Onsager's lower bound for Fm⁷⁴⁺

Fm⁷⁴⁺ (iron-like fermium) has 26 electrons and a fixed nucleus, with H = Σᵢ(−½∇ᵢ² − 100/rᵢ) + W (continuum, nonrelativistic, atomic units), where W sums 1/rᵢⱼ over 325 pairs. Bound its lowest energy E by replacing W with a one-electron potential.

Bounds are rounded outwards (lower ones down, upper ones up). Gaps and percentages come from the printed numbers.

The Hartree–Fock determinant [Ar] 3d⁸ ³F gives E ≤ −25725. Its repulsion, 2996, is a spherical Hartree energy of 3287 less X = 291 for exchange and self-interaction. Dropping W leaves hydrogenic shells with 2, 8 and 16 electrons, so E ≥ −100²(2/2 + 8/8 + 16/18) ≥ −28889.

Smear each electron into a unit cloud ∝ exp(−|x − xᵢ|²/s²). By Newton's theorem two clouds repel by at most 1/rᵢⱼ, and the 26 clouds minus any screening charge σ have positive Coulomb energy, a square that we drop. If σ is a sum of Gaussians with charges q and radii a,

W ≥ Σᵢu(rᵢ) − D,  u(r) = Σq erf(r/√(a² + s²))/r − 1/(√(2π)s),  D = ΣΣqq′/√(π(a² + a′²)).

The electrons are now independent, so E is at least the sum of the 26 lowest levels of −½∇² − 100/r + u, less D. One Gaussian, with q = 24.4, a = 0.081 and s = 0.028, makes u = 24.4 erf(r/√0.007345)/r − 1/(0.028√(2π)) and D = 24.4²/(0.081√(2π)) ≤ 2932.28. Sturm counts bound the levels from below, per electron: 1s² −4697.26, 2s² −992.36, 2p⁶ −979.89, 3s² −393.01, 3p⁶ −383.44, 3d⁸ −361.17, so E ≥ −23234.60 − 2932.28 ≥ −26167.

Mean radii run from 0.015 to 0.15, so let each electron take, at each r, the allowed s that makes u largest. Each row refits the parameters (the first four rows start from the later ones), and its gap is measured from −25725.

Gaussians in σ | total charge | allowed widths | E ≥ | gap | gap/X | seconds
1 | 24.4 | 0.028 | −26167 | 442 | 1.52 | 1
3 | 25.8 | 0.026 | −26119 | 394 | 1.35 | 0.4
3 | 26.01 | 0.017, 0.042 | −26033 | 308 | 1.06 | 0.5
3 | 26.2 | 0.014, 0.025, 0.048 | −26013 | 288 | 0.990 | 0.5
1 | 23.3 | all | −26090 | 365 | 1.25 | 0.3
2 | 25.8 | all | −25996 | 271 | 0.931 | 0.4
3 | 25.8 | all | −25991 | 266 | 0.914 | 1

Of the first row's gap, more Gaussians alone remove 11%, free widths alone 17%, and both 40%.

With the single width 0.026, (q, a) = (1.5, 0.027), (5.4, 0.045), (18.9, 0.11) gives D ≤ 3012.85 and, per electron, the lower bounds 1s² −4672.56, 2s² −988.65, 2p⁶ −972.51, 3s² −389.88, 3p⁶ −380.52, 3d⁸ −360.69, so E ≥ −23105.88 − 3012.85 ≥ −26119.

The last row's (q, a) = (1.8, 0.015), (6.9, 0.045), (17.1, 0.12) gives D ≤ 3101.86 (the unrounded sum of self-energies near 86.2, 422, 972 and cross terms near 295, 287, 1039). At a few radii, with one term for each Gaussian and the smeared electron's self-energy last, adding the terms as rounded:

r | best s | u(r) | screened charge 100 − ru
0.01 | 0.011 | 100 + 165 + 160 − 36 = 389 | 96.1
0.02 | 0.013 | 76 + 157 + 158 − 31 = 360 | 92.8
0.05 | 0.022 | 35.7 + 116.2 + 149.7 − 18.1 = 283.5 | 85.8
0.1 | 0.038 | 18.0 + 67.9 + 126.3 − 10.5 = 201.7 | 79.8
0.2 | 0.074 | 9.0 + 34.5 + 81.7 − 5.4 = 119.8 | 76.0

Its lowest levels, beside those of the bare nucleus:

subshell | electrons | −100²/2n² | level ≥ | running sum
1s | 2 | −5000 | −4626.29 | −9252.58
2s | 2 | −1250 | −982.75 | −11218.08
2p | 6 | −1250 | −963.02 | −16996.20
3s | 2 | −556 | −384.82 | −17765.84
3p | 6 | −556 | −375.57 | −20019.26
3d | 8 | −556 | −358.67 | −22888.62

So E ≥ −22888.62 − 3101.86 ≥ −25991, and the gap of 266 is 1.0% of the upper bound's size and 8.9% of the repulsion. Deleting each Gaussian in turn, without refitting, costs 81, 446 and 991.

Evaluating each step in the determinant splits the gap (uncertified):

source | first row | last row
smearing | 217.7 | 120.1
square: clouds about their spherical mean | 175.0 | 143.8
square: that mean minus σ | 44.6 | 0.2
the rest: orbital relaxation, mesh and rounding | 4.7 | 1.9

The hole energy, u minus the potential of σ, stands in for exchange. Per electron:

orbital | ⟨r⟩ | s there | exchange | hole energy | ratio
1s | 0.015 | 0.012 | −35.1 | −53.1 | 1.5
2s | 0.063 | 0.026 | −14.3 | −24.9 | 1.7
2p | 0.053 | 0.023 | −14.2 | −27.8 | 2.0
3s | 0.15 | 0.054 | −6.79 | −12.6 | 1.9
3p | 0.14 | 0.050 | −6.59 | −13.5 | 2.0
3d | 0.12 | 0.044 | −6.71 | −14.5 | 2.2

Summed over the determinant's electrons, hole energies overshoot exchange by 36, 103 and 115 in shells n = 1, 2 and 3. The gap is 75% of the 3d orbital's binding energy, 353.